The ground-state spin of Ni₈ as a trivalent cage of 2 triangles, 2 quadrilaterals and 2 pentagons

All 8 sites are Ni²⁺ (s = 1). H = Σ J Sᵢ·Sⱼ over 12 bonds (model values, cm⁻¹):
J = 8 on 1–2, 1–3, 1–6, 2–3, 2–7, 3–4, 4–5, 4–8, 5–6, 5–8, 6–7, 7–8
Without diagonalizing, which total spin from 0 to 8 has the least energy E(S)? M is the total Sᶻ.

Bounds are rounded outwards (lower ones down, upper ones up). Differences and the percentage come from the printed bounds.

Lieb–Mattis fails on the loop 1–2–3–1, with its 3 antiferromagnetic bonds. A best collinear state turns 2, 3, 6, 8 down and frustrates 2–3, 4–5, for an energy −96 + 2×16 = −64 and |M| = 0.

S(A) sums the spins on the sites A, and a ⊗ b → c gives the sizes of two spins and of their sum. In a coupled state Sᵢ acts as gᵢS(A) (projection theorem), with g = 1 at first. Joining A to B adds the energy K times the product S(A)·S(B), where K = Σ J gᵢgⱼ over the bonds between them:
  Align S(2,6) to 2: g = 1/2.
  Align S(5,7) to 2: g = 1/2.
  S(5,7) with S₈, 2 ⊗ 1 → 1: product (2 − 6 − 2)/2 = −3, K = 2×8×(1/2) = 8, energy −24; g scales by (6 − 3)/2 = 3/2 and −1/2.
  S₃ with S₄, 1 ⊗ 1 → 0: product (0 − 2 − 2)/2 = −2, K = 8, energy −16.
  S₁ with S(5,7,8), 1 ⊗ 1 → 2: product (6 − 2 − 2)/2 = 1, K = 0, energy 0; g scales by 1/2 and 1/2.
  S(1,5,7,8) with S(2,6), 2 ⊗ 2 → 0: product (0 − 6 − 6)/2 = −6, K = 2×8×(1/2)×(1/2) + 3×8×(3/8)×(1/2) = 8.5, energy −51.
So min E ≤ −24 − 16 − 51 = −91, with S = 0. A matrix-product state certifies E(0) ≤ −98.058. Any sector with a lower bound above that is out.

Split H − 24M into solvable pieces, whose minima add up to a lower bound. M′ is a piece's own M:
  8 S₁·S₆ − 8M′ is least at 1 ⊗ 1 → 0: 8×(−2) − 8×0 = −16; likewise S₂·S₇, S₅·S₆ and S₇·S₈
  8 S₃·S₄ − 8M′ is least at 1 ⊗ 1 → 0: 8×(−2) − 8×0 = −16
  8 S₆·S₇ − 8M′ is least at 1 ⊗ 1 → 0: 8×(−2) − 8×0 = −16
  4 S(1,2,3)² − 16M′ is least at spin 1: 4×2 − 16×1 = −8; likewise S(4,5,8)²
The pieces' fields total 16 + 8 = 24 on 1…5, 8; 3×8 = 24 on 6, 7. Subtract the squares' s(s+1) terms, 48. The sum is −4×16 − 16 − 16 − 2×8 − 48 = −160, so at M = S, E(S) ≥ −160 + 24S. That reaches −98.058 at S ≈ 2.58, and excludes S ≥ 3.

A moment bound minimizes ⟨H⟩ requiring only ⟨O†O⟩ ≥ 0 for spin polynomials O of a given degree (at degree 3, scalars and vectors on connected sites), and that S² acts as S(S+1) in the moments used. Optimality adds two facts about a sector's lowest state: ⟨[H, Sᵢ·Sⱼ×Sₖ]⟩ = 0, and ⟨[O, [H, O]]⟩ ≥ 0 for O = Σ c Sᵢ·Sⱼ. Certified bounds on E(S) (costs are for S = 0), with a dash where one wasn't run:
S | multiplets | degree 1 (10 moments, <0.1 s) ≥ | degree 2 (128, <0.1 s) ≥ | + optimality (128, <0.1 s) ≥ | + degree 3 (595, 0.4 s) ≥ | trial ≤
0 | 91 | −138.567 | −100.626 | −100.326 | −98.216 | −98.058
1 | 232 | −133.462 | −95.691 | −95.255 | −93.719 | −92.860
2 | 280 | −123.250 | −85.039 | – | – | –
The spins not listed are already excluded.

Degree 1 removes none; degree 2 removes S = 1 and 2. E(0) is enclosed to 0.158 cm⁻¹ (0.16% of 98.058). So the ground state has S = 0, as the collinear state suggests. The lowest level of another spin lies between −93.719 + 98.058 = 4.339 and −92.86 + 98.216 = 5.356 cm⁻¹ higher.

Uncertified, symmetrized ⟨Sᵢ·Sⱼ⟩ at S = 0 in the last relaxation (trial state in brackets), for one bond of each symmetry class: −1.24 (−1.25) on 1–2, −0.42 (−0.40) on 1–3, −1.29 (−1.30) on 1–6, −1.70 (−1.72) on 3–4, −1.24 (−1.24) on 6–7.